Raising a lower bound a few operators at a time: 10 electrons in 8 orbitals of the molecule CH₃ClOS (SMILES CSOCl) with its C–H7 bond stretched to 2.55 Å

The molecule CH₃ClOS (SMILES CSOCl), with its C–H7 bond stretched from 1.08 to 2.55 Å. Bond lengths in Å: C–S 1.82; C–H6 1.09. We keep 10 electrons in 8 atom-centred combinations of RHF/cc-pVDZ orbitals, and freeze the other 40. They are 1 = sp(C→S), 2 = sp(S→C), 3 = sp(C→H6), 4 = s(H6), 5 = sp(S), 6 = sp(C→H7), 7 = s(H7), 8 = p(S).

Let a_p and b_p remove an up and a down electron from orbital p, and E_pq = a_p†a_q + b_p†b_q. Then H = Σ h_pq E_pq + ½ Σ (pq|rs) (E_pq E_rs − δ_qr E_ps) is defined by these rounded integrals, with h_pq = h_qp and (pq|rs) = (qp|rs) = (rs|pq). Any others are set to zero. That can drop small repulsion integrals, apart from their mean field, which we add to h. With that and the rounding, this H is only a model of the active space. Energies are in millihartree.
h11 = −3830, h22 = −3703, h33 = −3630, h44 = −2814, h55 = −3656, h66 = −3373, h77 = −2096, h88 = −3278, h12 = −405, h13 = −183, h14 = −90, h15 = −28, h16 = −27, h17 = 8, h23 = −27, h24 = −41, h25 = −335, h26 = 31, h28 = −12, h34 = −411, h35 = 19, h36 = −10, h37 = 6, h38 = −56, h45 = −6, h46 = 6, h47 = −10, h48 = 9, h56 = −4, h57 = 6, h58 = −12, h67 = 18, h68 = 2, h78 = −2
(11|11) = 744, (11|22) = 417, (11|33) = 611, (11|44) = 363, (11|55) = 283, (11|66) = 549, (11|77) = 206, (11|88) = 299, (22|22) = 599, (22|33) = 318, (22|44) = 239, (22|55) = 460, (22|66) = 307, (22|77) = 164, (22|88) = 447, (33|33) = 814, (33|44) = 504, (33|55) = 228, (33|66) = 573, (33|77) = 209, (33|88) = 246, (44|44) = 805, (44|55) = 185, (44|66) = 356, (44|77) = 170, (44|88) = 205, (55|55) = 586, (55|66) = 229, (55|77) = 154, (55|88) = 453, (66|66) = 588, (66|77) = 249, (66|88) = 240, (77|77) = 593, (77|88) = 148, (88|88) = 454
(12|12) = 17, (13|13) = 57, (16|16) = 50, (25|25) = 56, (28|28) = 39, (34|34) = 16, (36|36) = 58, (58|58) = 85
(11|12) = 29, (11|13) = 29, (11|14) = 19, (11|15) = −31, (11|25) = 54, (11|34) = −17, (11|36) = −20, (11|46) = 12, (11|67) = −24, (22|12) = 36, (22|13) = 21, (22|14) = 10, (22|23) = −10, (22|25) = 60, (22|26) = −20, (22|27) = −10, (22|36) = −17, (22|38) = 8, (33|13) = 21, (33|15) = −29, (33|16) = −22, (33|23) = 14, (33|25) = 38, (33|26) = 10, (33|34) = 9, (33|38) = −11, (33|45) = −8, (33|67) = −28, (44|13) = 16, (44|14) = −20, (44|15) = −14, (44|16) = −19, (44|23) = 10, (44|25) = 23, (44|28) = 11, (44|34) = 28, (44|45) = −14, (44|46) = −29, (44|47) = −8, (44|58) = 12, (44|67) = −9, (55|13) = 11, (55|14) = 8, (55|15) = 16, (55|23) = −12, (55|25) = −22, (66|14) = 13, (66|15) = −23, (66|16) = 17, (66|23) = 10, (66|25) = 37, (66|26) = 10, (66|34) = −10, (66|36) = 21, (66|46) = 12, (66|67) = −20, (77|16) = 12, (77|25) = 12, (77|36) = 14, (77|46) = 8, (77|67) = −17, (88|12) = 8, (88|13) = 13, (88|14) = 8, (88|23) = −9, (88|25) = 21, (88|26) = −12, (88|36) = −10
(12|25) = 16, (13|28) = 9, (13|36) = −9, (15|25) = −10, (16|36) = 15, (28|58) = 27

E₀ is the lowest energy of this finite-basis H for 10 electrons with total spin 0. ⟨H⟩ is linear in the moments γ_pq = ⟨E_pq⟩ and Γ(pq|rs) = ⟨E_pq E_rs⟩ − δ_qr γ_ps, the spin-free one- and two-electron reduced density matrices (RDMs). As H is real, we can take the state to be real, with γ_pq = γ_qp and Γ(pq|rs) = Γ(rs|pq) = Γ(qp|sr). Minimizing ⟨H⟩ over all values of the moments that meet a chosen set of necessary conditions is a semidefinite program, and gives a lower bound (the variational 2-RDM method, or bootstrap).

Our operators are the excitations E_pq, the triplet excitations M_pq = √6 b_p†a_q, the singlet pairs S_pq = b_q a_p + b_p a_q, the triplet pairs T_pq = √6 a_q a_p, the hole pairs S† and T†, and c_p = √2 a_p and c†. The square roots only clear fractions. Averaging a state over all directions of its spin leaves γ and Γ unchanged, so we always do so, for trial states too. Then γ and Γ determine the averages of our operators' products. Normal ordering gives
⟨E_pq†E_rs⟩ = δ_pr γ_qs + Γ(qp|rs)
⟨M_pq†M_rs⟩ = 3δ_pr γ_qs − Γ(qp|rs) − 2Γ(qs|rp)

The N-representability conditions that we impose are:
- Sum rules, two for the number of electrons and one for the total spin: Σ γ_pp = 10, Σ_r Γ(pq|rr) = 9γ_pq and Σ_r Γ(pr|rq) = −3γ_pq.
- Box bounds: 0 ≤ γ_pp ≤ 2, 0 ≤ Γ(pp|qq) ≤ 4, and any other γ is within ±1 and Γ within ±2.
- ⟨A†A⟩ ≥ 0 for each single operator A above.
- The square O†O has ⟨O†O⟩ ≥ 0 for every real combination O of the operators in a chosen basis, so that their moment matrix ⟨A†B⟩ is positive semidefinite. It has a block for each type of operator, and the constant 1 counts as type E. Complete blocks give the P (S, T), Q (S†, T†) and G (E, M) conditions.

This H is small enough to diagonalize, so we do that first. To make a trial state, we take the main kets of the exact lowest state, and optimize and round their amplitudes. This trial state, which we don't normalize, gives an upper bound. In its kets, pq creates the singlet pair a_p†b_q† + a_q†b_p†, and pp creates a_p†b_p†.
ψ = 50|12 33 55 67 88⟩ + 49|12 34 55 67 88⟩ + 43|11 34 55 67 88⟩ + 43|22 33 55 67 88⟩ + 42|22 34 55 67 88⟩ + 38|11 33 55 67 88⟩ + 37|12 44 55 67 88⟩ + 33|11 44 55 67 88⟩ + 27|22 44 55 67 88⟩ + 20|11 33 55 77 88⟩ + 20|12 33 55 77 88⟩ + 19|11 34 55 77 88⟩ + 17|12 34 55 77 88⟩ + 15|12 34 55 66 88⟩ + 14|12 33 55 66 88⟩ + 14|22 33 55 77 88⟩ + 13|22 33 55 66 88⟩ + 13|22 34 55 66 88⟩ + 12|11 34 55 66 88⟩ + 12|11 44 55 77 88⟩ + 11|11 33 55 66 88⟩ + 11|12 44 55 66 88⟩ + 11|22 34 55 77 88⟩ + 10|11 44 55 66 88⟩ + 10|12 44 55 77 88⟩ + 9|22 44 55 66 88⟩ − 6|11 27 33 55 88⟩ − 6|11 27 34 55 88⟩ + 6|22 44 55 77 88⟩ + 5|17 22 33 55 88⟩ − 4|11 27 44 55 88⟩ − 4|11 33 47 55 88⟩ − 4|12 33 47 55 88⟩ − 4|12 33 48 55 67⟩ + 4|17 22 34 55 88⟩ − 4|22 33 48 55 67⟩ − 3|11 33 48 55 67⟩ + 3|11 36 47 55 88⟩ + 3|12 38 44 55 67⟩ + 3|14 26 37 55 88⟩ + 3|16 27 33 55 88⟩ + 3|17 22 44 55 88⟩ + 3|17 23 46 55 88⟩ − 3|22 33 47 55 88⟩ + 3|22 36 47 55 88⟩ + 3|22 38 44 55 67⟩ − 2|11 22 33 67 88⟩ − 2|11 22 34 67 88⟩ − 2|11 25 33 67 88⟩ + 2|11 37 44 55 88⟩ + 2|11 38 44 55 67⟩ + 2|12 33 45 67 88⟩ − 2|12 35 44 67 88⟩ + 2|12 37 44 55 88⟩ − 2|14 33 55 67 88⟩ − 2|15 22 44 67 88⟩ + 2|16 27 44 55 88⟩ + 2|22 33 45 67 88⟩ − 2|22 35 44 67 88⟩ − 2|24 33 55 67 88⟩ − |11 25 34 67 88⟩ + |11 33 45 67 88⟩ − |11 35 44 67 88⟩ − |12 33 48 55 77⟩ − |15 22 34 67 88⟩ − |15 22 34 77 88⟩
Its energy is U ≈ −20642.628, and its correlation energy, counted from the determinant of its most occupied natural orbitals, is 119. The orbitals hold 1.02, 0.99, 1.13, 0.87, 2.00, 0.97, 1.02 and 1.99 electrons, each rounded separately. By the gap we mean U minus the lower bound, and by a gain or loss a rise or fall of the lower bound. We also solve with complete blocks beforehand, and use that bound and E₀ to judge our progress and decide when to stop.

We start from 128 operators, and add 5 by a quick search that, after each solve, takes the candidate with the highest estimated gain per operator. That gives this basis:
Complete blocks: S, S†, T, T†
Block E: E11, E33, E52, E67, E77
The bound is then −20741.9.

At each step we look for single operators or small groups that would rule out the current minimizer, and shortlist them, mainly by cheap estimates that use ψ. We try each candidate by solving again, and keep the one that raises the bound most per operator. Those that we show or work through are picked afterwards: the winner, and a sample that favours large gains and violations. Choices are made before rounding, and ties or very near ties are broken arbitrarily. Gains, losses and computed bounds follow from the rounded gaps, so a very small gain or loss shows as zero. Moments, matrix entries, weights and other diagnostics are each rounded from unrounded values, so they can disagree in the last digits, or show as zero when small. Numbers are computed in floating point unless they are called proved. Proved bounds are rounded outwards, and the windows between them come from the printed numbers, as do percentages. By the minimizer we mean the optimal moments, taken near their analytic centre if they aren't unique.

In tables, O combines the new operators, and perhaps some already in the basis, so that its square has a negative average at the minimizer.

Steps 1 to 3, showing only what we keep:
step | gap | add | O | ⟨O†O⟩ | in ψ | gain
1 | 99.3 | E66 | E77 − 0.8 E66 − 0.5 E11 + 0.4 E67 | −0.21 | 0.24 | 12.1
2 | 87.2 | E12, E22 | E22 − 0.8 E33 − 0.6 E66 + 0.5 E12 | −0.49 | 0.31 | 19.9
3 | 67.3 | E21 | E22 − 0.7 E11 + 0.6 E12 − 0.5 E21 − 0.4 E33 | −0.091 | 0.11 | 8.6

The dual solution is a certificate: it writes ⟨H⟩ as the bound plus nonnegative terms, such as weighted squares. A term's slack is its value in ψ, so the slacks add up to the gap and show where the bound, or ψ, falls short. In a tight certificate, an operator's square can therefore have a large weight only if the operator nearly annihilates ψ. A certificate's split into squares isn't unique, so squares that we quote in different places can come from different splits. If a square averages to −v at the minimizer, forcing it up to zero should raise the bound by about kv²/2, where k is its stiffness. A new operator often gains more than that, since it allows other squares too. One extra solve gives the stiffness of every square: 1/k = gᵀ(∇²Φ)⁻¹g, where g is the gradient of that average with respect to the independent moments, and Φ = −μ Σ log det is the interior-point solver's barrier, summed over the blocks and scalar inequalities, at the central path's point with μ = gap/200.

Step 4. The gap is 58.7. We try 30 candidates, and show 11.
Slack in each block or other part of the certificate, leaving out any that rounds to zero: E 14, S 10, S† 16, T 9, T† 10.
(a) The minimizer has Γ(36|88) = 0.11 (0.05 in ψ; coefficient −20 in ⟨H⟩, counting every term with this moment) and Γ(37|88) = −0.02 (0.02 in ψ; coefficient 0 in ⟨H⟩). For A = M83, B = M86 and C = M87,
⟨A†A⟩ = 3γ33 − 2Γ(33|88) − Γ(38|83) = 0
⟨A†B⟩ = 3γ36 − 2Γ(36|88) − Γ(38|86) = −0.14, ⟨B†B⟩ = 3γ66 − 2Γ(66|88) − Γ(68|86) = 0.01
⟨A†C⟩ = 3γ37 − 2Γ(37|88) − Γ(38|87) = 0.09, ⟨B†C⟩ = 3γ67 − 2Γ(67|88) − Γ(68|87) = 0.13, ⟨C†C⟩ = 3γ77 − 2Γ(77|88) − Γ(78|87) = 0.17
So O = A + B − 0.6C has ⟨O†O⟩ = −0.47, against 0.020 in ψ.
Adding M83, M86 and M87 would give the enlarged matrix the lowest eigenvalue −0.20, whose eigenvector's square has stiffness 37, which suggests a gain of 0.7. They gain 1.3.
(b) The minimizer has Γ(22|77) = 1.08 (1.00 in ψ) and Γ(22|22) = 0.33 (0.39 in ψ). For A = E22, B = E21, C = E77 and D = E76,
⟨A†A⟩ = γ22 + Γ(22|22) = 1.315
⟨A†B⟩ = γ12 + Γ(12|22) = 1.384, ⟨B†B⟩ = γ11 + Γ(12|21) = 1.662
⟨A†C⟩ = Γ(22|77) = 1.082, ⟨B†C⟩ = Γ(12|77) = 0.994, ⟨C†C⟩ = γ77 + Γ(77|77) = 1.264
⟨A†D⟩ = Γ(22|67) = 0.499, ⟨B†D⟩ = Γ(12|76) = 0.702, ⟨C†D⟩ = γ67 + Γ(67|77) = 0.962, ⟨D†D⟩ = γ66 + Γ(67|76) = 1.71
So O = A − 0.6B − 0.6C + 0.3D has ⟨O†O⟩ = −0.021, against 0.10 in ψ.
Adding E76 would give eigenvalue −0.093 and stiffness 660, so we expect 2.9. It gains 7.3.
Gains from other candidates: E15 → 1.6; E25 → 1.2; E34 → 6.8; E34 and E88 → 14.3; E43 and E88 → 13.4; E44 → 2.4; E55 → 1.7; E84 → 0.5; E88 → 6.5.
We keep E76, which moves an electron from sp(C→H7) to s(H7).

Step 5. The gap is 51.4. We try 30 candidates, and show 10.
(a) The minimizer has Γ(38|77) = 0.167 (0.07 in ψ; coefficient 0 in ⟨H⟩), γ11 = 1.03, γ33 = 1.132, γ77 = 1.07, Γ(11|11) = 0.40, Γ(11|38) = 0.04, Γ(11|77) = 1.12, Γ(38|83) = −1.132 and Γ(77|77) = 0.20. For O = E83 − 0.3 E77 + 0.2 E11,
⟨O†O⟩ = [γ33 + Γ(38|83)] + 0.09[γ77 + Γ(77|77)] + 0.04[γ11 + Γ(11|11)] − 0.6Γ(38|77) + 0.4Γ(11|38) − 0.12Γ(11|77) = 0.000 + 0.114 + 0.057 − 0.100 + 0.016 − 0.134 = −0.047, against 0.026 in ψ.
Adding E83 would give eigenvalue −0.084 and stiffness 140, so we expect 0.5. It gains 0.9.
(b) The minimizer has Γ(67|88) = 1.08 (1.16 in ψ; coefficient 0 in ⟨H⟩) and Γ(36|88) = 0.10 (0.05 in ψ; coefficient −20 in ⟨H⟩). For A = M86, B = M83 and C = M87,
⟨A†A⟩ = 3γ66 − 2Γ(66|88) − Γ(68|86) = 0
⟨A†B⟩ = 3γ36 − 2Γ(36|88) − Γ(38|86) = −0.14, ⟨B†B⟩ = 3γ33 − 2Γ(33|88) − Γ(38|83) = 0.02
⟨A†C⟩ = 3γ67 − 2Γ(67|88) − Γ(68|87) = 0.15, ⟨B†C⟩ = 3γ37 − 2Γ(37|88) − Γ(38|87) = 0.09, ⟨C†C⟩ = 3γ77 − 2Γ(77|88) − Γ(78|87) = 0.17
So O = A + 0.8B − 0.6C has ⟨O†O⟩ = −0.42, against 0.017 in ψ.
Adding M83, M86 and M87 would give eigenvalue −0.21 and stiffness 45, so we expect 1.0. They gain 2.3.
Gains from other candidates: E31, E34 and E88 → 14.2; E34 → 6.0; E34 and E88 → 12.7; E42 → 0.8; E43 and E88 → 11.1; E63 → 1.1; E81 → 0.5; E88 → 8.0.
We keep E88, which counts the electrons in p(S). To see why E11 and E88 go together, note that E11|12 34 55 67 88⟩ = 0.5 E88|12 34 55 67 88⟩. So this ket of ψ is annihilated by E11 − 0.5 E88. Its square averages to 0.41 in ψ, against 1.4 for E11 alone. The new certificate has E88 in the square of E22 − 0.85 E21 − 0.85 E11 + 0.64 E88 + …, with weight 70.

Step 6. The gap is 43.4. We try 31 candidates, and show 9.
Slack by part: E 8.6, S 7.1, S† 13.8, T 7.5, T† 6.4.
(a) The minimizer has Γ(33|77) = 1.23 (1.17 in ψ) and Γ(33|33) = 0.50 (0.56 in ψ). For A = E33, B = E34, C = E77 and D = E67,
⟨A†A⟩ = γ33 + Γ(33|33) = 1.6318
⟨A†B⟩ = γ34 + Γ(33|34) = 1.5037, ⟨B†B⟩ = γ44 + Γ(34|43) = 1.506
⟨A†C⟩ = Γ(33|77) = 1.2350, ⟨B†C⟩ = Γ(34|77) = 0.968, ⟨C†C⟩ = γ77 + Γ(77|77) = 1.200
⟨A†D⟩ = Γ(33|67) = 0.768, ⟨B†D⟩ = Γ(34|76) = 0.614, ⟨C†D⟩ = Γ(67|77) = 0.347, ⟨D†D⟩ = γ77 + Γ(67|76) = 1.83
So O = A − 0.6B − 0.5C − 0.1D has ⟨O†O⟩ = −0.012, against 0.075 in ψ.
Adding E34 would give eigenvalue −0.055 and stiffness 1900, so we expect 2.9. It gains 4.7.
(b) The minimizer has Γ(33|33) = 0.501 (0.56 in ψ), Γ(88|88) = 1.918 (1.99 in ψ), γ88 = 1.958 (1.99 in ψ), γ33 = 1.131, Γ(33|34) = 0.558, Γ(33|88) = 2.242, Γ(34|43) = 0.625 and Γ(34|88) = 1.905. For O = E33 − 0.9 E88 + 0.65 E43,
⟨O†O⟩ = [γ33 + Γ(33|33)] + 0.81[γ88 + Γ(88|88)] + 0.4225[γ33 + Γ(34|43)] − 1.8Γ(33|88) + 1.3Γ(33|34) − 1.17Γ(34|88) = 1.632 + 3.140 + 0.742 − 4.036 + 0.725 − 2.229 = −0.026, against 0.038 in ψ.
Adding E43 would give eigenvalue −0.056 and stiffness 1600, so we expect 2.5. It gains 3.1.
Gains from other candidates: the constant → 1.0; E24 and E83 → 1.5; E37 → 0.2; E53 → 0.3; E83 → 0.3; E84 → 0.1; M86 and M87 → 0.6.
We keep E34, which moves an electron from s(H6) to sp(C→H6). The operator E34 − 0.9 E33 takes an electron from the antibonding combination of s(H6) and sp(C→H6), φ4 − 0.9φ3 (where φ_p is orbital p), which holds only 0.03 electrons. So its square averages to only 0.055 in ψ, against 1.4 for E34 alone.

Step 7. The gap is 38.7. We try 31 candidates, and show 6.
Terms with most slack, taking at most one from each block: the square of S34† + 0.76 S44† + 0.61 S33† + 0.25 S55† + … with weight 86 has 4.1; the square of E11 − 0.88 E22 + 0.86 E21 + 0.72 E52 + … with weight 75 has 3.6.
The off-diagonal moments that lower the minimizer's energy most, relative to ψ, are γ25 = 0.018 (0.003 in ψ; coefficient −670 in ⟨H⟩), Γ(16|61) = −0.64 (−0.53 in ψ; coefficient 50 in ⟨H⟩) and Γ(33|67) = 0.77 (0.67 in ψ; coefficient −56 in ⟨H⟩).
add | lowest eigenvector of the enlarged matrix | eigenvalue −v | eigenvector's square in ψ | k | kv²/2 | gain
E14, E24 | 0.6 E24 + 0.5 E66 − 0.4 E77 + 0.4 E14 + … | −0.082 | 0.021 | 220 | 0.7 | 1.2
E23, E24, E84 | 0.6 E24 + 0.4 E66 − 0.4 E84 − 0.4 E77 + … | −0.10 | 0.030 | 180 | 0.9 | 2.0
E31 | 0.7 E66 − 0.4 E77 − 0.3 E31 + 0.3 E52 + … | −0.034 | 0.038 | 740 | 0.4 | 1.5
E36 | 0.6 E11 + 0.4 E21 − 0.4 E22 − 0.3 E36 + … | −0.045 | 0.037 | 360 | 0.4 | 1.0
E62 | 0.5 E11 − 0.4 E77 + 0.4 E33 + 0.06 E62 + … | −0.0023 | 0.014 | 26000 | 0.1 | 0.3
M34, M44, M67 | 0.8 M34 + 0.5 M44 + 0.3 M67 | −0.080 | 0.040 | 220 | 0.7 | 1.3
We keep E31, which moves an electron from sp(C→S) to sp(C→H6).

Step 8. The gap is 37.2. We try 31 candidates, and show 9.
add | eigenvector | −v | in ψ | k | kv²/2 | gain
E15 | 0.5 E52 − 0.5 E77 + 0.4 E33 − 0.09 E15 + … | −0.0067 | 0.014 | 17000 | 0.4 | 1.1
E16 | 0.7 E66 − 0.4 E11 + 0.4 E77 + 0.2 E16 + … | −0.0083 | 0.0064 | 2500 | 0.1 | 0.4
E28, E43, E44 | 0.6 E44 − 0.5 E33 − 0.4 E43 + 0.4 E34 + … | −0.080 | 0.054 | 540 | 1.7 | 6.4
E36 | 0.6 E11 + 0.4 E21 − 0.4 E22 − 0.4 E36 + … | −0.052 | 0.042 | 330 | 0.4 | 1.2
E44 | 0.5 E44 − 0.5 E22 + 0.4 E66 − 0.4 E88 + … | −0.028 | 0.014 | 1100 | 0.4 | 1.1
E46 | 0.6 E11 − 0.5 E22 + 0.4 E21 + 0.2 E46 + … | −0.039 | 0.031 | 460 | 0.3 | 1.0
E82 | 0.7 E82 − 0.4 E33 − 0.3 E77 + 0.2 E22 + … | −0.034 | 0.031 | 260 | 0.2 | 0.8
E83 | 0.7 E83 − 0.6 E77 + 0.3 E66 + 0.2 E11 + … | −0.017 | 0.0052 | 150 | <0.1 | 0.1
M34, M44, M67 | 0.8 M34 + 0.5 M44 + 0.3 M67 | −0.090 | 0.043 | 190 | 0.8 | 1.5
We keep E28, E43 and E44. The operator E43 − 1.1 E44 takes an electron from the antibonding combination of sp(C→H6) and s(H6), φ3 − 1.1φ4, which holds only 0.03 electrons. So its square averages to only 0.082 in ψ, against 1.7 for E43 alone. The new certificate has E43 in the square of E44 + 0.65 E34 − 0.53 E33 − 0.51 E43 + …, with weight 136, and its cross terms with E43 supply −139 of the coefficient −822 of γ34 in ⟨H⟩.

Step 9. The gap is 30.8. We try 29 candidates, and show 6.
Slack by part: E 4.6, S 5.9, S† 10.7, T 4.6, T† 5.0.
add | eigenvector | −v | in ψ | k | kv²/2 | gain
E15 | 0.5 E44 − 0.4 E33 + 0.4 E34 + 0.1 E15 + … | −0.015 | 0.016 | 5700 | 0.6 | 1.9
E16 | 0.4 E44 − 0.4 E33 + 0.4 E77 + 0.2 E16 + … | −0.017 | 0.013 | 1000 | 0.1 | 0.4
E25 | 0.5 E33 − 0.5 E44 − 0.4 E34 + 0.1 E25 + … | −0.014 | 0.015 | 6000 | 0.6 | 1.7
E32 | 0.6 E31 − 0.5 E32 + 0.3 E22 − 0.3 E66 + … | −0.019 | 0.013 | 770 | 0.1 | 0.5
E46 | 0.5 E11 − 0.5 E22 + 0.4 E21 + 0.2 E46 + … | −0.040 | 0.030 | 600 | 0.5 | 1.2
M33, M34, M67 | 0.8 M34 − 0.5 M33 + 0.4 M67 | −0.053 | 0.053 | 140 | 0.2 | 0.2
We keep E15, which moves an electron from sp(S) to sp(C→S).

Step 10. The gap is 28.91. We try 29 candidates, and show 8.
Terms with most slack: the square of S33† + S34† + 0.81 S55† + 0.79 S36† + … with weight 20 has 2.2; the square of E33 + 0.89 E11 − 0.88 E22 − 0.66 E34 + … with weight 68 has 2.0.
Off the diagonal, the energy is lowered most by Γ(36|63) = −0.69 (−0.60 in ψ; coefficient 58 in ⟨H⟩), γ25 = 0.011 (0.003 in ψ; coefficient −670 in ⟨H⟩), Γ(16|61) = −0.62 (−0.53 in ψ; coefficient 50 in ⟨H⟩) and Γ(13|31) = −0.65 (−0.59 in ψ; coefficient 57 in ⟨H⟩).
add | eigenvector | −v | in ψ | k | kv²/2 | gain
E36 | 0.5 E11 − 0.4 E22 + 0.4 E21 − 0.4 E36 + … | −0.062 | 0.051 | 290 | 0.56 | 1.33
E46 | 0.5 E11 − 0.5 E22 + 0.4 E21 + 0.2 E46 + … | −0.041 | 0.030 | 580 | 0.49 | 1.30
E62 | 0.5 E33 − 0.5 E44 − 0.5 E34 + 0.2 E62 + … | −0.023 | 0.027 | 1300 | 0.34 | 0.95
E71 | 0.5 E33 − 0.5 E44 − 0.5 E34 − 0.1 E71 + … | −0.011 | 0.015 | 1800 | 0.11 | 0.44
E83 | 0.7 E83 − 0.6 E77 + 0.3 E66 + 0.2 E11 + … | −0.019 | 0.0045 | 220 | 0.04 | 0.10
E84 | 0.7 E84 + 0.5 E77 − 0.4 E66 − 0.2 E11 + … | −0.027 | 0.0051 | 180 | 0.07 | 0.16
E86 | 0.6 E86 + 0.4 E11 − 0.3 E44 − 0.3 E22 + … | −0.014 | 0.0033 | 730 | 0.07 | 0.22
M33, M34, M67 | 0.8 M34 − 0.5 M33 + 0.4 M67 | −0.050 | 0.052 | 140 | 0.18 | 0.24
We keep E36, which moves an electron from sp(C→H7) to sp(C→H6).

Step 11. The gap is 27.58. We try 31 candidates, and show 10.
add | eigenvector | −v | in ψ | k | kv²/2 | gain
E16 | 0.5 E33 − 0.4 E66 − 0.3 E34 − 0.2 E16 + … | −0.020 | 0.016 | 840 | 0.17 | 0.57
E26 | 0.5 E44 − 0.5 E33 + 0.4 E34 − 0.2 E26 + … | −0.016 | 0.011 | 1300 | 0.17 | 0.42
E32, E41, E61 | 0.6 E31 + 0.4 E44 + 0.3 E34 + 0.3 E41 + … | −0.048 | 0.043 | 560 | 0.65 | 1.85
E42 | 0.5 E31 + 0.5 E42 − 0.4 E77 + 0.3 E52 + … | −0.023 | 0.0078 | 900 | 0.24 | 0.40
E46 | 0.7 E36 + 0.4 E46 − 0.3 E22 + 0.3 E77 + … | −0.027 | 0.026 | 1200 | 0.44 | 0.73
E62 | 0.6 E33 − 0.5 E44 − 0.5 E34 + 0.2 E62 + … | −0.024 | 0.025 | 1300 | 0.37 | 1.02
E63 | 0.6 E22 − 0.5 E11 − 0.4 E21 − 0.2 E63 + … | −0.026 | 0.032 | 590 | 0.20 | 0.63
E74 | 0.5 E11 − 0.5 E22 + 0.4 E21 − 0.2 E74 + … | −0.014 | 0.021 | 630 | 0.06 | 0.18
E83 | 0.7 E83 − 0.6 E77 + 0.2 E11 + 0.2 E66 + … | −0.020 | 0.0038 | 250 | 0.05 | 0.10
M86, M87 | 0.8 M86 − 0.6 M87 | −0.022 | 0.0073 | 280 | 0.07 | 0.14
We keep E62, which moves an electron from sp(S→C) to sp(C→H7).

Step 12. The gap is 26.56. We try 30 candidates, and show 8.
add | eigenvector | −v | in ψ | k | kv²/2 | gain
E27 | 0.6 E11 − 0.5 E66 − 0.4 E44 + 0.1 E27 + … | −0.0036 | 0.013 | 2900 | 0.02 | 0.05
E41 | 0.6 E31 + 0.5 E41 − 0.4 E77 + 0.2 E66 + … | −0.031 | 0.026 | 300 | 0.14 | 0.59
E46 | 0.7 E36 + 0.4 E46 − 0.4 E22 + 0.3 E77 + … | −0.034 | 0.027 | 980 | 0.57 | 0.84
E63 | 0.5 E22 − 0.5 E11 − 0.4 E21 − 0.3 E63 + … | −0.039 | 0.044 | 440 | 0.33 | 0.94
E64 | 0.6 E11 − 0.5 E22 + 0.4 E21 + 0.2 E64 + … | −0.031 | 0.026 | 860 | 0.41 | 1.08
E81 | 0.7 E81 − 0.5 E44 − 0.3 E34 + 0.3 E33 + … | −0.021 | 0.0073 | 700 | 0.15 | 0.22
E83 | 0.7 E83 − 0.6 E77 + 0.2 E11 + 0.1 E66 + … | −0.018 | 0.0036 | 260 | 0.04 | 0.07
M86, M87 | 0.8 M86 − 0.6 M87 | −0.021 | 0.0073 | 280 | 0.06 | 0.13
We keep E64, which moves an electron from s(H6) to sp(C→H7).

Step 13. The gap is 25.48. We try 48 candidates, and show 6.
Gains from some candidates: E16 → 0.52; E32 → 0.49; E46 → 0.46; E61 → 0.53; E84 → 0.12; M34, M44 and M67 → 0.29.
A larger group can help where its members can't. So when progress is slow, we may also add many of a block's operators at once, and repeatedly drop those that the certificate needs least. Of the groups along the way that are small enough for one step (never over 14) and keep over 15% of the gain that the pruning starts with, we take the one that gains most per operator. Blocks that are hardly violated or lack fewer than four operators are left out. A dash means that the operators added gain too little to be worth pruning, or that pruning left no such group.
block | lowest eigenvalue if complete | missing operators | gain from all | group left by pruning | its gain | per operator
E | −0.091 | 45 | 7.58 | 1, E13, E14, E16, E23, E24, E32, E41, E42, E61 | 3.78 | 0.38
M | −0.23 | 64 | 5.83 | M12, M21, M22, M34, M44, M67 | 1.60 | 0.27
We keep E61, which moves an electron from sp(C→S) to sp(C→H7).

Step 14. The gap is 24.95. We try 43 candidates, and show 10.
add | eigenvector | −v | in ψ | k | kv²/2 | gain
E14, E24 | 0.5 E24 + 0.5 E66 + 0.5 E14 − 0.5 E77 + … | −0.057 | 0.016 | 200 | 0.32 | 0.52
E25 | 0.5 E33 − 0.5 E52 + 0.3 E77 + 0.2 E25 + … | −0.0017 | 0.0041 | 14000 | 0.02 | 0.12
E32 | 0.5 E31 − 0.5 E32 + 0.4 E52 − 0.3 E77 + … | −0.019 | 0.012 | 760 | 0.14 | 0.46
E46 | 0.6 E36 − 0.4 E22 + 0.4 E77 + 0.4 E46 + … | −0.020 | 0.010 | 1600 | 0.32 | 0.61
E51 | 0.7 E51 + 0.4 E77 − 0.3 E22 − 0.3 E66 + … | −0.0064 | 0.0038 | 2100 | 0.04 | 0.28
E54 | 0.7 E54 + 0.4 E77 − 0.4 E22 + 0.3 E66 + … | −0.016 | 0.0064 | 720 | 0.09 | 0.16
E83 | 0.7 E83 − 0.6 E77 + 0.2 E11 + 0.1 E66 + … | −0.025 | 0.0042 | 250 | 0.08 | 0.13
E84 | 0.7 E84 + 0.5 E77 − 0.3 E11 − 0.2 E66 + … | −0.025 | 0.0050 | 180 | 0.06 | 0.16
M12, M22, M67 | 0.8 M12 + 0.6 M22 + 0.2 M67 | −0.017 | 0.024 | 280 | 0.04 | 0.06
M34, M44, M67 | 0.8 M34 + 0.5 M44 + 0.3 M67 | −0.051 | 0.040 | 160 | 0.21 | 0.30
We keep E46, which moves an electron from sp(C→H7) to s(H6). The operator E46 + 1.1 E36 puts an electron into the bonding combination of s(H6) and sp(C→H6), φ4 + 1.1φ3, which already holds 1.98 electrons. So its square averages to only 0.028 in ψ, against 0.60 for E46 alone.

Step 15. The gap is 24.34. We try 44 candidates, and show 11.
(a) The minimizer has Γ(13|31) = −0.65 (−0.59 in ψ; coefficient 57 in ⟨H⟩) and Γ(13|66) = 0.07 (0.01 in ψ; coefficient 0 in ⟨H⟩). For A = E31, B = E32, C = E66 and D = E88,
⟨A†A⟩ = γ11 + Γ(13|31) = 0.372
⟨A†B⟩ = γ12 + Γ(13|32) = 0.4220, ⟨B†B⟩ = γ22 + Γ(23|32) = 0.491
⟨A†C⟩ = Γ(13|66) = 0.071, ⟨B†C⟩ = Γ(23|66) = −0.001, ⟨C†C⟩ = γ66 + Γ(66|66) = 1.079
⟨A†D⟩ = Γ(13|88) = 0.043, ⟨B†D⟩ = Γ(23|88) = 0.025, ⟨C†D⟩ = Γ(66|88) = 1.942, ⟨D†D⟩ = γ88 + Γ(88|88) = 3.94
So O = A − 0.9B − 0.4C + 0.2D has ⟨O†O⟩ = −0.020, against 0.048 in ψ.
Adding E32 would give eigenvalue −0.025 and stiffness 350, so we expect 0.11. It gains 0.44.
(b) The minimizer has Γ(13|31) = −0.65 (−0.59 in ψ; coefficient 57 in ⟨H⟩) and Γ(24|42) = −0.51 (−0.45 in ψ; coefficient 0 in ⟨H⟩). For A = E52, B = E31 and C = E42,
⟨A†A⟩ = γ22 + Γ(25|52) = 0.0074
⟨A†B⟩ = Γ(13|52) = 0.0143, ⟨B†B⟩ = γ11 + Γ(13|31) = 0.372
⟨A†C⟩ = Γ(24|52) = −0.0320, ⟨B†C⟩ = Γ(13|42) = −0.4120, ⟨C†C⟩ = γ22 + Γ(24|42) = 0.473
So O = A + 0.7B + 0.7C has ⟨O†O⟩ = −0.0071, against 0.012 in ψ.
Adding E42 would give eigenvalue −0.012 and stiffness 1400, so we expect 0.10. It gains 0.29.
Gains from other candidates: E13, E14 and E24 → 0.64; E14 and E24 → 0.42; E16 → 0.41; E41 → 0.36; E63 → 0.29; E84 → 0.12; M12, M34 and M44 → 0.00; M21, M22 and M53 → 0.09; M34, M44 and M67 → 0.26.
We keep E32, which moves an electron from sp(S→C) to sp(C→H6). The operator E32 − E31 takes an electron from the antibonding combination of sp(S→C) and sp(C→S), φ2 − φ1, which holds only 0.03 electrons. So its square averages to only 0.028 in ψ, against 0.44 for E32 alone.

Step 16. The gap is 23.90. We try 45 candidates, and show 9.
(a) The minimizer has Γ(36|74) = −0.22 (−0.28 in ψ; coefficient 0 in ⟨H⟩) and Γ(33|44) = 0.620 (0.589 in ψ). For A = M34, B = M44 and C = M67,
⟨A†A⟩ = 3γ44 − 2Γ(33|44) − Γ(34|43) = 0.820
⟨A†B⟩ = −3Γ(34|44) = −1.205, ⟨B†B⟩ = 3γ44 − 3Γ(44|44) = 1.82
⟨A†C⟩ = −Γ(34|76) − 2Γ(36|74) = −0.19, ⟨B†C⟩ = −Γ(44|67) − 2Γ(46|74) = −0.02, ⟨C†C⟩ = 3γ77 − 2Γ(66|77) − Γ(67|76) = 0.45
So O = A + 0.7B + 0.4C has ⟨O†O⟩ = −0.066, against 0.051 in ψ.
Adding M34, M44 and M67 would give eigenvalue −0.046 and stiffness 170, so we expect 0.18. They gain 0.26.
(b) The minimizer has Γ(13|31) = −0.65 (−0.59 in ψ; coefficient 57 in ⟨H⟩). For A = E31, B = E32, C = E41 and D = E67,
⟨A†A⟩ = γ11 + Γ(13|31) = 0.3750
⟨A†B⟩ = γ12 + Γ(13|32) = 0.4176, ⟨B†B⟩ = γ22 + Γ(23|32) = 0.488
⟨A†C⟩ = Γ(13|41) = −0.4820, ⟨B†C⟩ = Γ(14|32) = −0.504, ⟨C†C⟩ = γ11 + Γ(14|41) = 0.635
⟨A†D⟩ = Γ(13|67) = 0.038, ⟨B†D⟩ = Γ(23|67) = −0.04, ⟨C†D⟩ = Γ(14|67) = 0.05, ⟨D†D⟩ = γ77 + Γ(67|76) = 1.87
So O = A − 0.4B + 0.4C − 0.04D has ⟨O†O⟩ = −0.0066, against 0.015 in ψ.
Adding E41 would give eigenvalue −0.017 and stiffness 1500, so we expect 0.22. It gains 0.48.
Gains from other candidates: E13 → 0.12; E14 → 0.10; E14 and E24 → 0.39; E16 → 0.31; E17 and E27 → 0.23; E25 → 0.15; E81 → 0.25.
We keep E41, which moves an electron from sp(C→S) to s(H6). The operator E41 + 1.1 E31 puts an electron into the bonding combination of s(H6) and sp(C→H6), φ4 + 1.1φ3, which already holds 1.98 electrons. So its square averages to only 0.026 in ψ, against 0.59 for E41 alone. The new certificate has E41 in the square of E77 − 0.87 E44 − 0.81 E31 − 0.43 E41 + …, with weight 27.

Step 17. The gap is 23.42. We try 42 candidates, and show 10.
add | eigenvector | −v | in ψ | k | kv²/2 | gain
E13 | 0.6 E77 − 0.5 E66 + 0.4 E31 + 0.08 E13 + … | −0.0032 | 0.015 | 5100 | 0.03 | 0.12
E13, E14 | 0.5 E13 − 0.5 E14 − 0.5 E66 + 0.4 E77 + … | −0.040 | 0.016 | 280 | 0.22 | 0.38
E13, E14, E23 | 0.6 E13 − 0.4 E66 + 0.4 E77 − 0.4 E14 + … | −0.046 | 0.011 | 230 | 0.24 | 0.64
E14, E24 | 0.5 E24 + 0.5 E14 − 0.4 E77 + 0.4 E66 + … | −0.034 | 0.016 | 240 | 0.14 | 0.39
E16 | 0.5 E66 + 0.3 E44 + 0.3 E36 + 0.2 E16 + … | −0.010 | 0.010 | 2700 | 0.14 | 0.39
E27 | 0.6 E36 + 0.4 E46 + 0.4 E66 − 0.2 E27 + … | −0.011 | 0.024 | 900 | 0.05 | 0.16
E82 | 0.7 E82 + 0.5 E44 − 0.3 E66 − 0.2 E43 + … | −0.025 | 0.0083 | 520 | 0.16 | 0.24
E83 | 0.7 E83 − 0.6 E77 + 0.2 E66 + 0.2 E11 + … | −0.021 | 0.0043 | 230 | 0.05 | 0.10
E84 | 0.7 E84 + 0.6 E77 − 0.2 E11 − 0.2 E66 + … | −0.017 | 0.0044 | 210 | 0.03 | 0.11
M34, M44, M67 | 0.8 M34 + 0.5 M44 + 0.3 M67 | −0.040 | 0.034 | 200 | 0.16 | 0.24
We keep E16, which moves an electron from sp(C→H7) to sp(C→S).

Step 18. The gap is 23.03. We try 40 candidates, and show 5.
Slack by part: E 4.9, S 4.5, S† 8.9, T 2.4, T† 2.3.
Gains from some candidates: E13 and E14 → 0.34; E13, E14, E23 and E24 → 1.20; E63 → 0.23; E71 → 0.21; M12, M33, M34 and M67 → 0.40.
We again try pruning whole blocks.
block | lowest eigenvalue if complete | missing operators | gain from all | group left by pruning | its gain | per operator
E | −0.064 | 40 | 5.13 | 1, E13, E14, E23, E24, E42 | 1.82 | 0.30
M | −0.20 | 64 | 5.32 | M12, M21, M22, M34, M44, M66 | 1.60 | 0.27
We keep the constant, E13, E14, E23, E24 and E42.

With 26 operators added, the bound is −20663.84 and the gap is 21.21. We stop here to keep the program small.

To judge what completing one block would gain, we can add up kv²/2 over the negative eigenvectors that it would have at the last minimizer:
block | lowest eigenvalue | Σ kv²/2 | gain
E | −0.047 | 1.5 | 3.31
M | −0.19 | 1.5 | 5.88
Completing every block, which gives all of P, Q and G, would leave a gap of 11.17. Adding the T1 and T2 conditions as well, ⟨O†O + OO†⟩ ≥ 0 for every cubic O, would leave 4.81.

To see which of the first 17 choices still matter, we take each out of the final basis in turn:
operators | gain when added | loss if removed now
E66 | 12.1 | 4.10
E12, E22 | 19.9 | 8.60
E21 | 8.6 | 11.6
E76 | 7.3 | 4.80
E88 | 8.0 | 0.03
E34 | 4.7 | 8.16
E31 | 1.5 | 0.90
E28, E43, E44 | 6.4 | 6.95
E15 | 1.9 | 2.09
E36 | 1.33 | 0.73
E62 | 1.02 | 0.73
E64 | 1.08 | 0.49
E61 | 0.53 | 0.57
E46 | 0.61 | 0.49
E32 | 0.44 | 0.68
E41 | 0.48 | 0.66
E16 | 0.39 | 0.45

The sum-of-squares certificate for the conditions that we chose, rounded to rational numbers and verified in exact arithmetic, proves E₀ ≥ −20663.84. These are some of its main squares:
weight | operator | slack
194 | E44 + 0.54 E34 − 0.41 E43 − 0.77 + … | 1.0
161 | E33 + 0.74 E11 + 0.53 E66 − 1.73 + … | 1.4
79 | S34† + 0.64 S44† + 0.6 S33† + 0.11 S11† + … | 0.6
45 | E11 + 0.62 E31 + 0.58 E21 − 0.72 + … | 0.6
39 | S34 − 0.84 S44 − 0.47 S33 − 0.19 S11 + … | 0.4
25 | S12 − 0.72 S11 − 0.54 S22 + 0.26 S44 + … | 0.6
Note that S44†|12 33 55 67 88⟩ = −S34†|12 34 55 67 88⟩. These kets have amplitudes 50 and 49 in ψ, so they cancel in S44† + S34†. Its square averages to 0.006 in ψ, against 1.1 for S44† alone.

With the trial state, we have proved −20663.84 ≤ E₀ ≤ −20642.62, a window of 21.22, or 18% of ψ's correlation energy. Our earlier diagonalization gave E₀ ≈ −20647.31, so the lower bound is off by 16.53 and the upper by 4.69.